The dipole moment μ_z of methyllithium from energy bounds alone

Methyllithium, H₃CLi, has C–Li in that order along the threefold axis z, and one H in the yz plane. It has C–H = 1.11 Å, C–Li = 1.97 Å and ∠HCLi = 113°. Ĥ is the Coulomb Hamiltonian of 8 electrons (4 more are frozen) in 8 orbitals: 3a₁² 1e⁴ 4a₁² of Hartree–Fock (RHF) in cc-pVDZ, and the span of their 4 most occupied MP2 natural virtuals. Its rounded integrals define a finite-basis problem, not the continuum one. Energies are in mEh, with totals counted from E(RHF) = −47.021 Eh. The Fock levels are 3a₁ −818 (53% on C), 1e −447 (52% on C), 4a₁ −284 (78% on C), 5a₁ 579, 2e 655 (52% on H) and 6a₁ 700. Percentages are uncertified weights of orbitals on sets of like atoms and, below, of vectors in excitations i → a of the RHF determinant (only the largest are listed).

ψ is the lowest of 924 ¹A′ states (in Cs), and A is the dipole moment μ_z, Σqz over all charges q, about the centre of nuclear charge (in D). Operators are projected on these states. Enclose ⟨A⟩ in ψ from the concavity of the lowest energy of Ĥ + λA, using a sharp floor under the second level and these trial states, found anew at each λ in fixed orbitals: configuration interaction truncated by excitation rank. Bounds are rounded outwards. Widths are taken from the printed bounds; other table entries, intermediate steps and diagnostics use unrounded values.

As exceptions, the worked example's bounds on ⟨A⟩, its δ, each λ* and ratios quoted in the text come from the printed numbers. The Ritz bound U is rounded up, and Temple's L down.

Shell by shell, RHF gives −11.557 (frozen electrons) + 2×2.837 (3a₁) + 4×2.862 (1e) + 2×0.143 (4a₁) ≈ 5.85. A's spectrum lies between A₋ = −11.3 and A₊ = 20.7. With ψ as a trial state, the lowest ¹A′ level of Ĥ + λ(A − 5.8) obeys E₀(λ) ≤ E₀(0) + λ(⟨A⟩ − 5.8). So ⟨A⟩ is enclosed by a Ritz bound U ≥ E₀(0) and Temple's L = E − σ²/(β − E) ≤ E₀(±λ), where E and σ are a trial state's mean energy and spread. β is the second level (at λ = 0, 93% 4a₁ → 2e) rounded down, and is proved by an untimed Cholesky factorization after lifting the lowest state. λ is in mEh per D.

CISDT (299 functions) has U = −79.5. At λ = 50, L = −123.17 − 111.26²/(336 + 123.17) ≈ −150.2, so ⟨A⟩ ≥ 5.8 + (−150.2 + 79.5)/50 ≈ 4.3. At λ = −50, L = −114.96 − 100.88²/(325 + 114.96) ≈ −138.1, so ⟨A⟩ ≤ 5.8 + (−79.5 + 138.1)/50 ≈ 7.0.
λ | E | σ | β | L | ⟨A⟩
−200 | −713.2 | 160 | −575 | −898.3 | ≤ 9.9
−100 | −214.5 | 101 | 19 | −257.8 | ≤ 7.6
−50 | −115.0 | 101 | 325 | −138.1 | ≤ 7.0
−20 | −85.2 | 105 | 440 | −106.3 | ≤ 7.2
−10 | −80.8 | 107 | 469 | −101.7 | ≤ 8.1
0 | −79.5 | 108 | 494 | −100.0 | –
10 | −81.3 | 109 | 480 | −102.7 | ≥ 3.4
20 | −86.4 | 110 | 453 | −108.9 | ≥ 4.3
50 | −123.2 | 111 | 336 | −150.2 | ≥ 4.3
100 | −274.8 | 120 | 33 | −321.8 | ≥ 3.3
200 | −1023.5 | 174 | −791 | −1153.9 | ≥ 0.4

Summed over excited states, the uncertified curvature −E₀″(0) is χ = 2×2.79²/584 (82% 4a₁ → 5a₁) + 2×1.25²/898 (63% 1e → 2e) + … ≈ 0.0311. If the uncertainty δ = U − L(0) = 20.5 and χ stayed constant, ±λ would give a width of 2δ/λ + χλ, which is least, 2.3, at λ* = √(41.0/0.0311) ≈ 36. Of the actual 2.7, rounding aside, about 61% comes from curvature, 34% from the errors of L and the rest from the error of U.

For each trial space, trying round λ in a range set by λ*, the excitation gap and A's spread, and with the width in units of 0.0806, the distance from RHF's 5.8500 to the uncertified true 5.7694:
trial | dimension | ms each | δ | λ* | best λ tried | lower | upper | width
RHF | 1 | <0.1 | 310 | 140 | ±50 | −5 | 17 | 270
CISD | 87 | 0.6 | 22 | 38 | 20, −50 | 4.1 | 7.3 | 40
CISDT | 299 | 4 | 20 | 36 | ±50 | 4.3 | 7.0 | 33
CISDTQ | 625 | 21 | 0.79 | 7.1 | 5, −10 | 5.53 | 6.01 | 6.0
CISDTQ5 | 837 | 60 | 0.50 | 5.7 | ±5 | 5.58 | 5.95 | 4.6
CISDTQ56 | 913 | 77 | 0.012 | 0.88 | ±1 | 5.741 | 5.798 | 0.71

From CISDT to CISDTQ56, δ shrinks 1700-fold and the width 47-fold. The RHF value, 5.84997, is first excluded by CISDTQ56, and that proves that correlation in this space lowers ⟨A⟩ by 0.051 to 0.109 D. ⟨A⟩ is positive, as CISD is the first to prove. Of the uncertified shift, −0.0806, changes of occupation (chiefly 1e −0.049, 4a₁ −0.031, 5a₁ +0.028, 2e +0.047 and 6a₁ +0.021) supply −0.0326. The other −0.0480 is off-diagonal, A_pq times the density matrix, with its largest terms from 1e–2e (4×1.18×(−0.00920) ≈ −0.043), 3a₁–4a₁ (2×2.24×0.00163 ≈ 0.0073) and 4a₁–5a₁ (2×1.49×(−0.00224) ≈ −0.0067).

Varying C–Li, with new orbitals but λ kept near its best value above, CISDTQ56 gives:
C–Li | RHF value | β − U | δ | λ | lower | upper
1.70 Å | 5.32 | 576 | 0.0085 | ±1 | 5.239 | 5.274
1.97 Å | 5.85 | 577 | 0.012 | ±1 | 5.741 | 5.798
2.30 Å | 6.477 | 493 | 0.019 | ±1 | 6.318 | 6.415
2.70 Å | 7.207 | 394 | 0.028 | ±1 | 6.90 | 7.08
3.20 Å | 8.095 | 300 | 0.039 | ±0.5 | 7.34 | 7.61

So ⟨A⟩ rises at each step from 1.70 Å to 3.20 Å.